Free energy of the Ising antiferromagnet on the edge-decorated triangular lattice with two types of bond

The infinite edge-decorated triangular lattice has sites A, B, C and D in each cell (x,y). With a bare letter meaning cell 0, the bonds of type 1 are the translates of A–B, B–C(1,−1) and B–D; those of type 2 are the translates of A–B(−1,0), B–C and B–D(0,−1). Each site has a spin + or −, and δᵢⱼ is 1 for equal spins and 0 otherwise. The Boltzmann weight has a factor (1/2)^δᵢⱼ for each bond of type 1 and (1/6)^δᵢⱼ for each bond of type 2. Up to a shift of the energy's zero, that is H = −ΣJσᵢσⱼ with βJ₁ = −0.347 and βJ₂ = −0.896. Z sums these weights on a box of N sites with free boundaries. Bound p = lim (ln Z)/N, which is −βf per site.

Bounds are rounded outwards (lower ones down, upper ones up). Gaps and percentages come from the printed numbers.

Give the states +, − independent probabilities (1/13, 12/13) on A, C and D; (375/376, 1/376) on B. By Gibbs–Bogoliubov, p is at least any state's entropy plus its mean log weight, here 0.20800 + 0.05938 ln(1/2) + 0.05938 ln(1/6), so p ≥ 0.0604.

Order the sites by y, then x, then letter, and write the weight as a product of one factor W per site, which depends on that site and on a few earlier ones, its shield. Summing over the last site turns its W into a number R(shield), and so on backwards, so each site multiplies Z by between min R and max R. Moving a positive factor from some sites in one W to their translates in another leaves p unchanged, and can make R more even. Each site is numbered 0, and its shield 1, 2, … is the first k of its list, but always includes those before the semicolon, with which it interacts.
A: B(−1,0); D(0,−1), C(1,−1), D(−1,0), D(1,−1), C(2,−1), D(2,−1), D(−2,0), C(3,−1), C(−1,0)
B: A, C(1,−1), D(0,−1); D(−1,0), D(1,−1), C(2,−1), D(2,−1), D(−2,0), C(3,−1), C(−1,0)
C: B; D(−1,0), D(−2,0), C(−1,0), D(1,−1), D(−3,0), C(2,−1), C(−2,0), D(2,−1), C(3,−1)
D: B; D(−1,0), D(1,−1), C, C(2,−1), D(2,−1), C(3,−1), D(−2,0), C(−1,0), D(3,−1)
Shield states are listed up to reversing all spins.

With nothing moved, only the sites that interact with site 0 matter.
A: W = (1/6)^δ₀₁, and R = 1/6 + 1 = 7/6 always.
B: W = (1/2)^(δ₀₁ + δ₀₂) · (1/6)^δ₀₃, so R(+++) = 1/24 + 1 = 25/24, R(++−) = 1/4 + 1/6 = 5/12, R(+−+) = R(+−−) = 1/12 + 1/2 = 7/12.
C: W = (1/6)^δ₀₁, and R = 1/6 + 1 = 7/6 always.
D: W = (1/2)^δ₀₁, and R = 1/2 + 1 = 3/2 always.
Hence 7/6 × 5/12 × 7/6 × 3/2 ≤ e^(4p) ≤ 7/6 × 25/24 × 7/6 × 3/2, and −0.041 ≤ p ≤ 0.189.

At k = 2, move factors from 1,3 of B to 0,2 of A and 2,3 of B to 0,2 of C.
A: W = (1/6)^δ₀₁ · (3/2)^δ₀₂, so R(++) = 1/4 + 1 = 5/4, R(+−) = 1/6 + 3/2 = 5/3.
B: W = (1/2)^(δ₀₁ + δ₀₂) · (1/6)^δ₀₃ · (2/3)^(δ₁₃ + δ₂₃), so R(+++) = 1/54 + 4/9 = 25/54, R(++−) = 1/4 + 1/6 = 5/12, R(+−+) = R(+−−) = 1/18 + 1/3 = 7/18.
C: W = (1/6)^δ₀₁ · (3/2)^δ₀₂, so R(++) = 1/4 + 1 = 5/4, R(+−) = 1/6 + 3/2 = 5/3.
D: W = (1/2)^δ₀₁, and R = 1/2 + 1 = 3/2 always.
Hence 5/4 × 7/18 × 5/4 × 3/2 ≤ e^(4p) ≤ 5/3 × 25/54 × 5/3 × 3/2, and −0.024 ≤ p ≤ 0.165.

At k = 4, move factors from 1,3 of B to 0,2 of A; 2,3 of B to 0,2 of C; 3,4 of B to 3,0 of D and 1,2 of C to 0,4 of B.
A: W = (1/6)^δ₀₁ · (3/2)^δ₀₂, so R(+−++) = R(+−+−) = R(+−−+) = R(+−−−) = 1/6 + 3/2 = 5/3, and otherwise R = 5/4.
B: W = (1/2)^(δ₀₁ + δ₀₂) · (1/6)^δ₀₃ · (2/3)^(δ₁₃ + δ₂₃) · (4/5)^δ₃₄ · (3/4)^δ₀₄, so R(++++) = 1/90 + 16/45 = 11/30, R(+++−) = 1/54 + 1/3 = 19/54, R(++−+) = 3/16 + 1/6 = 17/48, R(++−−) = R(+−++) = R(+−−−) = 1/5 + 1/10 = 3/10, R(+−+−) = R(+−−+) = 1/18 + 1/4 = 11/36.
C: W = (1/6)^δ₀₁ · (3/2)^δ₀₂ · (4/3)^δ₁₂, and R = 1/3 + 4/3 = 5/3 always.
D: W = (1/2)^δ₀₁ · (5/4)^δ₀₃, so R(++−+) = R(++−−) = R(+−−+) = R(+−−−) = 1/2 + 5/4 = 7/4, and otherwise R = 13/8.
Hence 5/4 × 3/10 × 5/3 × 13/8 ≤ e^(4p) ≤ 5/3 × 11/30 × 5/3 × 7/4, and 0.003 ≤ p ≤ 0.145.

At k = 5, move factors from 1,2 of A to 0,5 of B; 1,3 of B to 0,2 of A; 2,3 of B to 0,2 of C; 3,5 of B to 2,0 of D; 3,4 of B to 3,0 of D; 1,2 of C to 0,4 of B; 1,2 of D to 0,4 of B and 1,3 of D to 0,5 of B.
A: W = (1/6)^δ₀₁ · (4/3)^δ₁₂ · (3/2)^δ₀₂, and R = 1/3 + 4/3 = 5/3 always.
B: W = (1/2)^(δ₀₁ + δ₀₂) · (1/6)^δ₀₃ · (3/4)^(δ₀₄ + δ₀₅) · (2/3)^(δ₁₃ + δ₂₃) · (4/5)^(δ₃₄ + δ₃₅) · (13/14)^(δ₀₄ + δ₀₅), so R(+++++) = 0.00575 + 0.28444 ≈ 0.2902, R(++++−) = R(+++−+) = 0.2579, R(+++−−) = 0.2341, R(++−++) = 0.2879, R(++−+−) = R(++−−+) = 0.2321, R(++−−−) = 0.1600 + 0.0517 = 0.2117, R(+−+++) = R(+−−−−) = 0.2306, R(+−+−−) = R(+−−++) = 0.2172, and otherwise R = 0.2167.
C: W = (1/6)^δ₀₁ · (3/2)^δ₀₂ · (4/3)^δ₁₂, and R = 1/3 + 4/3 = 5/3 always.
D: W = (1/2)^δ₀₁ · (5/4)^(δ₀₂ + δ₀₃) · (14/13)^(δ₁₂ + δ₁₃), so R(+++++) = R(++++−) = R(+++−+) = R(+++−−) = 0.906 + 1.160 = 2.066, R(+−−++) = R(+−−+−) = R(+−−−+) = R(+−−−−) = 0.500 + 1.563 = 2.063, and otherwise R = 2.019.
Hence, rounding outwards, 5/3 × 0.2117 × 5/3 × 2.019 ≤ e^(4p) ≤ 5/3 × 0.2902 × 5/3 × 2.066, and 0.042 ≤ p ≤ 0.128.

Next, arbitrary moved factors are optimized for each side separately, the lower one by a local search. The upper bound is then the Markov entropy decomposition, which replaces the entropy per site by that of a site given its shield. Gaps are relative to Δ = p + 0.2387, the gain over uniformly random states, which is 0.323 at the midpoint of the best bounds.
k | shield states | p ≥ | p ≤ | gap/Δ | time
1 | 7 | 0.071 | 0.189 | 37% | 0.2 s
2 | 10 | 0.074 | 0.162 | 27% | 0.2 s
3 | 16 | 0.075 | 0.157 | 25% | 0.2 s
4 | 32 | 0.076 | 0.131 | 17% | 0.3 s
6 | 128 | 0.079 | 0.097 | 5.6% | 0.5 s
8 | 512 | 0.080 | 0.092 | 3.7% | 2 s
10 | 2,048 | 0.0800 | 0.0892 | 2.8% | 43 s

The Bethe approximation, 0.0796, lies 0.12% of Δ below the best lower bound. At k = 8, the upper bound is 0.189 with nothing moved, no better with one-site factors, 0.098 with pairs, no better with triples and 0.092 with four-site factors, as with all factors.

The local distribution that attains the k = 10 upper bound has, uncertified, ⟨δᵢⱼ⟩ = 0.229 on type 1 and ⟨δᵢⱼ⟩ = 0.118 on type 2, against 0.079 and 0.079 in the product state. With the weight (1/6)^(δᵢⱼ) changed to w^(δᵢⱼ), the bounds on p are these.
w | product state ≥ | k = 8 ≥ | k = 8 ≤
1/20 | 0.018 | 0.0240 | 0.0329
1/10 | 0.036 | 0.045 | 0.058
1/8 | 0.045 | 0.055 | 0.071
1/6 | 0.060 | 0.080 | 0.092
1/5 | 0.072 | 0.098 | 0.110
1/4 | 0.090 | 0.125 | 0.137
2/5 | 0.147 | 0.2090 | 0.2150